The lowest energy per electron in the attractive Hubbard model on the two-leg ladder

Spin-½ electrons move on an infinite one-dimensional lattice with sites A and B in each cell. Each cell's bonds, with the far end's cell offset in brackets, are of two types:
  α (legs): A–A(1), B–B(1), with t = 1
  β (rungs): A–B, with t = 0.7
Each site has three bonds.

  H = −Σ_bonds t T_ij + Σ_sites U d_i,

with T_ij = Σ_σ (c†_iσ c_jσ + h.c.), n_i = n_i↑ + n_i↓ and d_i = n_i↑ n_i↓. Here U = −4. What is the least x = x_c for which H + xN ≥ 0 at every electron number N? Then −x_c is the infimum of the energy per electron.

Bounds are rounded outwards (lower ones down, upper ones up), and Lanczos's values of Δ up. Percentages come from the printed bounds.

A lower bound on x_c. A pair of energy Δ shows that x_c ≥ −Δ/2. At wave number k the one-electron levels solve ε² + (4 cos k)ε + 1.51 + 2 cos 2k = 0. Apply c†_A↑ c†_A↓ + c†_B↑ c†_B↓, summed over the cells R with phase exp(ikR) at k = 0, to the empty lattice. Lanczos's recursion from this state has the diagonal elements −4, 0, 0, 0, 0 and squared couplings 9.96, 2368/249, ≈8.3959, ≈5.6920. Numbers marked ≈ are rounded from exact fractions, which the later steps use. Two vectors give Δ = −2 − √(4 + 9.96) ≤ −5.7363, and further ones −6.1585, −6.2836 and −6.3101.
A larger basis has every configuration, up to translation, that H reaches in a few steps from a pair within one site. With 96 of them, the lowest Δ is about −6.322 at k = 0, −6.217 at π/6, −5.918 at π/3, −5.477 at π/2, −4.991 at 2π/3, −4.596 at 5π/6 and −4.441 at π. At k = 0 the proved bounds are:
steps | configurations | x_c is at least
1 | 8 | 2.8681
2 | 16 | 3.0866
3 | 24 | 3.1418
4 | 32 | 3.1560
6 | 48 | 3.1607
9 | 72 | 3.1611
Going on to 96 configurations adds nothing at this precision.
One electron at k = 0 has energy at most −2.7000, so x_c ≥ 2.7, which is no better.

An upper bound. Spread the terms of one cell of H + xN over equivalent places in a cluster operator h, or in several (I, II, …). The whole is then a positive sum of symmetric copies of these, so if the empty state is lowest in each, it is an exact ground state. The table has the least x for which this was proved, with each type of term's total shared equally and with the shares optimized. In equal sharing, each of several clusters counts once for every symmetric copy that it has per cell. All sites are equivalent. Sites are named by position, so B1 is site B of cell 1.
row | sites | bonds | equal weights | optimized | excess over 3.1611 | seconds
(a) | A0 A1; A0 B0 | 1α; 1β | 4.163 | 3.880 | 23% | <0.1
(b) | A0 B0 A1 | 1α 1β | 4.269 | 3.617 | 14% | <0.1
(c) | A0 B0 A1 B1 | 2α 2β | 3.543 | 3.543 | 12% | <0.1
(d) | A0 A1 B1 A2 | 2α 1β | 4.067 | 3.464 | 9.6% | <0.1
(e) | A0 B0 A1 B1 A2 | 3α 2β | 3.640 | 3.395 | 7.4% | 0.2
(f) | A0 B0 A1 B1 A2 B2 | 4α 3β | 3.519 | 3.341 | 5.7% | 0.3
(g) | A0 B0 A1 B1 A2 B2 A3 | 5α 3β | 3.555 | 3.289 | 4.0% | 2
(h) | A0 B0 A1 B1 A2 B2 A3 B3 | 6α 4β | 3.474 | 3.253 | 2.9% | 3

Row (a), with sites numbered from 1 as listed, has bonds α 12 in I and β 12 in II. At x = 3.88, take
  h on I = −2 T_12 − 5.926(d_1 + d_2)/2 + 5.748(n_1 + n_2)/2.
  h on II = −0.7 T_12 − 2.074(d_1 + d_2)/2 + 2.012(n_1 + n_2)/2.
With 1, 2, … electrons the lowest levels are all positive: about 0.87, 0.001, 3.66, 5.57 on I; 0.31, 0.0006, 1.28, 1.95 on II. So x_c ≤ 3.88.

Row (b) has bonds α 13, β 12. At x = 3.62, take
  h = −2 T_13 − 0.7 T_12 − 5.645 d_1 + 0.418 d_2 − 2.773 d_3 + 4.442 n_1 + 0.17 n_2 + 2.628 n_3.
The levels are all positive: about 0.002, 0.005, 0.39, 1.00, 4.89, 6.48. So x_c ≤ 3.62. The table's 3.617 has a separate certificate, not shown, with less rounded coefficients.

Row (e) has bonds α 13 24 35, β 12 34. At x = 3.4, take
  h = −1.066 T_13 − 0.07 T_24 − 0.864 T_35 − 0.157 T_12 − 0.543 T_34 − 1.677 d_1 + 0.141 d_2 − 4.859 d_3 − 0.747 d_4 − 0.858 d_5 + 1.49 n_1 + 0.044 n_2 + 3.714 n_3 + 0.657 n_4 + 0.895 n_5.
The levels are all positive: about 0.002, 0.004, 0.08, 0.26, 0.68, 0.86, 1.58, 1.84, 4.63, 5.60. So x_c ≤ 3.4. The table's 3.395 has a separate certificate.

Row (f) has bonds α 13 24 35 46, β 12 34 56. At x = 3.35, take
  h = −2(T_13 + T_24 + T_35 + T_46)/4 − 0.106(T_12 + T_56)/2 − 0.594 T_34 − 2.074(d_1 + d_2 + d_5 + d_6)/4 − 5.926(d_3 + d_4)/2 + 2.189(n_1 + n_2 + n_5 + n_6)/4 + 4.511(n_3 + n_4)/2.
The levels are all positive: about 0.16, 0.007, 0.28, 0.29, 0.66, 0.76, 1.15, 1.29, 2.47, 2.97, 4.70, 5.40. So x_c ≤ 3.35. The table's 3.341 has a separate certificate.

Row (h) is best, and equal weights reach only 3.474. Result: 3.1611 ≤ x_c ≤ 3.253. So no larger complex can lie more than 0.0919 per electron below the best of the trial states. The upper bound comes from row (h), by a separate certificate that is not shown.